Temple and Schur bounds for Cr₄ as a three-armed star

All 4 sites are Cr³⁺ (s = 3/2). H = Σ J Sᵢ·Sⱼ over 3 bonds (model values, cm⁻¹):
J = 10 on 1–4
J = 8 on 1–2, 1–3
Bound E(S), the lowest energy of total spin S, and find the ground state's spin.

Bounds are rounded outwards (lower ones down, upper ones up), and the terms of Schur's sum are rounded up. Errors and differences come from the printed numbers.

With S(…) summing spins, H is H₀ = 8 S₁·S(2,3,4) plus V = 2 S₁·S₄. If S(2,4) and S(2,3,4) have spins a and b, H₀ has Kambe's levels ε = −4 b(b+1) + 4 S(S+1) − 15. Also 2 S₁·S₄ ≥ −2×(3/2)×(3/2 + 1) = −7.5.

By Weyl, a sector's nth level is at least its nth ε − 7.5; ρ is this bound for n = 2. Its first Kambe state has ⟨H⟩ = η ≥ E, where each bond of V adds J × projection factors × the dot product of the groups it joins. V's squared elements w to other states follow from 6j symbols, and only nonzero ones are listed. Temple gives E ≥ η − Σw/(ρ − η) if η < ρ. The Schur complement gives E ≥ L if L < ρ and Σ w/(ε − 7.5 − L) ≤ η − L.

S = 3, 10 multiplets: (a, b) = (3, 9/2) at ε = −66, (2, 7/2) at −30, (3, 7/2) at −30, (1, 5/2) at −2, …
  η = −66 + 2×(1/3)×(−33/4) = −71.5, and ρ = −37.5.
  To (2, 7/2) at −30: w = 2²×15/16 = 3.75
  To (3, 7/2) at −30: w = 2²×5/16 = 1.25
  Temple: E ≥ −71.5 − 5/34 ≥ −71.648.
  Schur: L = −71.647 works, as 3.75/34.147 + 1.25/34.147 ≤ 0.1099 + 0.0367 = 0.1466 ≤ 0.147.

S = 2, 11 multiplets: (a, b) = (2, 7/2) at ε = −54, (3, 7/2) at −54, (1, 5/2) at −26, (2, 5/2) at −26, …
  η = −54 + 2×(2/7)×(−27/4) = −405/7, between −57.8572 and −57.8571. The lowest ε is degenerate, so Weyl's E ≥ −61.5 stands.

Diagonalization certifies −71.626129 ≤ E(3) ≤ −71.626128. Errors from that upper end, relative to η − E ≈ −71.5 + 71.626128 = 0.126128, with Schur and Ritz keeping the lowest Kambe states exactly:
  Weyl: ≥ −73.5 (1486%)
  Temple: ≥ −71.648 (17%)
  1 state: ≥ −71.647 (17%), ≤ −71.5 (100%)
  3 states: ≥ −71.626203 (0.059%), ≤ −71.62550 (0.50%)
  6 states: ≥ −71.626129 (<0.01%), ≤ −71.626127 (<0.01%)
Second-order perturbation theory, −71.5 − 3.75/36 − 1.25/36 ≈ −71.639, is too low by 10% of η − E.

For other spins Weyl gives E(1) ≥ −49.5 from (1, 5/2), E(4) ≥ −41.5 from (3, 9/2), E(0) ≥ −37.5 from (0, 3/2), and no less for the rest. So S = 3 is lowest, by between −61.5 + 71.626128 = 10.126128 and −57.8571 + 71.626129 = 13.769029 cm⁻¹.